Frustrating spins 1 on an elongated square pyramid

All 9 sites have spin s = 1. H = Σ J Sᵢ·Sⱼ over 16 bonds:
J = 2 on 1–2, 1–4, 2–3, 3–4, 4–8, 5–8, 7–8
J = 1 on 1–5, 2–6, 2–9, 3–7, 4–9, 5–6, 6–7
J = x on 1–9, 3–9
As x rises from 0, bound the first point x* at which the ground state's total spin changes.

Bounds are rounded outwards (lower ones down, upper ones up), and the intercepts and slopes of the states' lines are rounded up.

Write H = A + xB. For x ≤ 0, Lieb–Mattis applies to the sublattices {1,3,6,8,9} and {2,4,5,7}, of spins 5×1 = 5 and 4×1 = 4, so S = 1. Let E be the lowest energy with S = 1, and F that of the other 9 sectors. Certified diagonalization (0.5 s) gives, at x = 0:
S | multiplets | energy ≥ | slope ⟨B⟩ ≤
0 | 232 | −24.421 | 0.419
1 | 603 | −26.400 | 1.889
2 | 750 | −24.743 | 1.772
3 | 672 | −22.078 | 1.690
4 | 468 | −18.285 | 1.655
The 5 sectors left out have energy ≥ −13.212.

Split B into solvable pieces, with S(…) summing spins:
  S₉·S(1,3) ≥ −1×(2 + 1) = −3
So B ≥ −3. By Weyl, F ≥ −24.743 − 3x while E's state at x = 0 gives E ≤ −26.399 + 1.889x, so x* ≥ 1.656/4.889 ≥ 0.338.

E and F are concave, so they lie above their chords and below their states' lines ⟨A⟩ + x⟨B⟩. The spin holds while one of E's lines is under F's chords, and has changed once one of F's lines is under E's chords.
x = 2: E ≥ −27.053 with line −21.776 − 2.638x, and F ≥ −25.693 (S = 0) with line −23.821 − 0.935x.
  −26.399 + 1.889x minus F's chord is −1.656 at 0 and 3.072 at 2, so x* ≥ 2×1.656/4.728 ≥ 0.70.
x = 1: E ≥ −24.962 with line −24.611 − 0.349x, and F ≥ −24.811 (S = 0) with line −24.02 − 0.79x.
  [0, 1] is safe: at worst, where two of E's lines meet at 1.788/2.238, −24.889 < −24.798.
  [1, 2] is safe: at worst, where two of E's lines meet at 2.835/2.289, −25.043 < −25.022.

So S = 1 for every x up to 2, and x* is larger, if it exists. Classical spins start to cant near 0.818. Further diagonalization finds a ground state with S = 1 at x = 3, 5 and 10.